Kerr modes with frequency doubling on an infinite ladder with crossed diagonals

The a are boson annihilation operators, with no limit on the numbers n = a†a. H is the sum of h over all shifts of the site numbers by multiples of 2. Enclose the ground-state energy per cell, e₀, for
  (a) h = 6a₁†a₁ + 6a₂†a₂ + a₁†²a₁² + a₂†²a₂² − (3a₁ + 3a₂ + a₂†²a₁ + a₃†²a₁ + 2a₄†²a₁ + 2a₃†²a₂ + a₄†²a₂ + h.c.)
  (b) h = a₁†a₁ + a₂†a₂ + 3a₁†²a₁² + 3a₂†²a₂² − (2a₁ + 2a₂ + 4a₂†²a₁ + 2a₃†²a₁ + 4a₄†²a₁ + 4a₃†²a₂ + 2a₄†²a₂ + h.c.)
  (c) h = 4a₁†a₁ + 4a₂†a₂ + 3a₁†²a₁² + 3a₂†²a₂² − (4a₁ + 4a₂ + 2a₂†²a₁ + 2a₃†²a₁ + 3a₄†²a₁ + 3a₃†²a₂ + 2a₄†²a₂ + h.c.)
  (d) h = −8a₁†a₁ − 8a₂†a₂ + 2a₁†²a₁² + 2a₂†²a₂² − (4a₁ + 4a₂ + 2a₂†²a₁ + 2a₃†²a₁ + a₄†²a₁ + a₃†²a₂ + 2a₄†²a₂ + h.c.)

Bounds are rounded outwards (lower ones down, upper ones up). Percentages come from the rounded numbers as printed.

(a) With |A|² = A†A, put each term that changes the n's into a square:
  (1/4)|4a₁ − a₂²|² = 4a₁†a₁ + (1/4)a₂†²a₂² − (a₂†²a₁ + h.c.)
  (1/6)|6a₁ − a₃²|² = 6a₁†a₁ + (1/6)a₃†²a₃² − (a₃†²a₁ + h.c.)
  (1/3)|6a₁ − a₄²|² = 12a₁†a₁ + (1/3)a₄†²a₄² − (2a₄†²a₁ + h.c.)
  (1/2)|4a₂ − a₃²|² = 8a₂†a₂ + (1/2)a₃†²a₃² − (2a₃†²a₂ + h.c.)
  (1/4)|4a₂ − a₄²|² = 4a₂†a₂ + (1/4)a₄†²a₄² − (a₄†²a₂ + h.c.)
  (3/5)|−5 + a₁|² = 15 + (3/5)a₁†a₁ − (3a₁ + h.c.)
  (3/5)|−5 + a₂|² = 15 + (3/5)a₂†a₂ − (3a₂ + h.c.)
Since a†²a² = n(n − 1), what is left, up to shifts, is −30 and a function of each whole number n:
  (1/3)n₁(n₁ − 1) − (83/5)n₁ ≥ −215, at n₁ = 25
  (1/6)n₂(n₂ − 1) − (33/5)n₂ ≥ −206/3, at n₂ = 20
The squares are nonnegative, so adding all this gives e₀ ≥ −941/3 ≥ −313.6667.

For an upper bound, take coherent states with α = (4.6, 4.8) in every cell, which replace each a and a† by its α. Then ⟨h⟩ = 6·21.16 + 6·23.04 + 447.7456 + 530.8416 − 6·4.6 − 6·4.8 − 2·105.984 − 2·97.336 − 4·105.984 − 4·101.568 − 2·110.592 = −270.6448.

Hence −313.6667 ≤ e₀ ≤ −270.6448, a gap of 16% of the trial energy's depth below the vacuum (at 0).

(b) Take
  |4a₁ − a₂²|² = 16a₁†a₁ + a₂†²a₂² − (4a₂†²a₁ + h.c.)
  (1/2)|4a₁ − a₃²|² = 8a₁†a₁ + (1/2)a₃†²a₃² − (2a₃†²a₁ + h.c.)
  |4a₁ − a₄²|² = 16a₁†a₁ + a₄†²a₄² − (4a₄†²a₁ + h.c.)
  (4/3)|3a₂ − a₃²|² = 12a₂†a₂ + (4/3)a₃†²a₃² − (4a₃†²a₂ + h.c.)
  (1/2)|4a₂ − a₄²|² = 8a₂†a₂ + (1/2)a₄†²a₄² − (2a₄†²a₂ + h.c.)
  (1/2)|−4 + a₁|² = 8 + (1/2)a₁†a₁ − (2a₁ + h.c.)
  (1/2)|−4 + a₂|² = 8 + (1/2)a₂†a₂ − (2a₂ + h.c.)
What is left, up to shifts, is −16 and
  (7/6)n₁(n₁ − 1) − (79/2)n₁ ≥ −2125/6, at n₁ = 17
  (1/2)n₂(n₂ − 1) − (39/2)n₂ ≥ −200, at n₂ = 20
So e₀ ≥ −3421/6 ≥ −570.1667.

For an upper bound, take coherent states with α = (4, 4) in every cell. Then ⟨h⟩ = 16 + 16 + 3·256 + 3·256 − 4·4 − 4·4 − 8·64 − 4·64 − 8·64 − 8·64 − 4·64 = −512.

Hence −570.1667 ≤ e₀ ≤ −512, a gap of 11% of the trial energy's depth below the vacuum (at 0).

(c) Take
  (2/3)|3a₁ − a₂²|² = 6a₁†a₁ + (2/3)a₂†²a₂² − (2a₂†²a₁ + h.c.)
  (2/3)|3a₁ − a₃²|² = 6a₁†a₁ + (2/3)a₃†²a₃² − (2a₃†²a₁ + h.c.)
  |3a₁ − a₄²|² = 9a₁†a₁ + a₄†²a₄² − (3a₄†²a₁ + h.c.)
  |3a₂ − a₃²|² = 9a₂†a₂ + a₃†²a₃² − (3a₃†²a₂ + h.c.)
  (2/3)|3a₂ − a₄²|² = 6a₂†a₂ + (2/3)a₄†²a₄² − (2a₄†²a₂ + h.c.)
  (4/3)|−3 + a₁|² = 12 + (4/3)a₁†a₁ − (4a₁ + h.c.)
  (4/3)|−3 + a₂|² = 12 + (4/3)a₂†a₂ − (4a₂ + h.c.)
What is left, up to shifts, is −24 and
  (4/3)n₁(n₁ − 1) − (55/3)n₁ ≥ −217/3, at n₁ = 7
  (2/3)n₂(n₂ − 1) − (37/3)n₂ ≥ −190/3, at n₂ = 10
So e₀ ≥ −479/3 ≥ −159.6667.

For an upper bound, take coherent states with α = (2.8, 3) in every cell. Then ⟨h⟩ = 4·7.84 + 4·9 + 3·61.4656 + 3·81 − 8·2.8 − 8·3 − 4·25.2 − 4·21.952 − 6·25.2 − 6·23.52 − 4·27 = −140.5712.

Hence −159.6667 ≤ e₀ ≤ −140.5712, a gap of 14% of the trial energy's depth below the vacuum (at 0).

(d) Take
  (1/2)|4a₁ − a₂²|² = 8a₁†a₁ + (1/2)a₂†²a₂² − (2a₂†²a₁ + h.c.)
  (1/2)|4a₁ − a₃²|² = 8a₁†a₁ + (1/2)a₃†²a₃² − (2a₃†²a₁ + h.c.)
  (1/4)|4a₁ − a₄²|² = 4a₁†a₁ + (1/4)a₄†²a₄² − (a₄†²a₁ + h.c.)
  (1/3)|3a₂ − a₃²|² = 3a₂†a₂ + (1/3)a₃†²a₃² − (a₃†²a₂ + h.c.)
  (1/2)|4a₂ − a₄²|² = 8a₂†a₂ + (1/2)a₄†²a₄² − (2a₄†²a₂ + h.c.)
  |−4 + a₁|² = 16 + a₁†a₁ − (4a₁ + h.c.)
  |−4 + a₂|² = 16 + a₂†a₂ − (4a₂ + h.c.)
What is left, up to shifts, is −32 and
  (7/6)n₁(n₁ − 1) − 29n₁ ≥ −195, at n₁ = 13
  (3/4)n₂(n₂ − 1) − 20n₂ ≥ −287/2, at n₂ = 14
So e₀ ≥ −741/2 = −370.5.

For an upper bound, take coherent states with α = (3.5, 3.5) in every cell. Then ⟨h⟩ = −8·12.25 − 8·12.25 + 2·150.0625 + 2·150.0625 − 8·3.5 − 8·3.5 − 4·42.875 − 4·42.875 − 2·42.875 − 2·42.875 − 4·42.875 = −337.75.

Hence −370.5 ≤ e₀ ≤ −337.75, a gap of 9.7% of the trial energy's depth below the vacuum (at 0).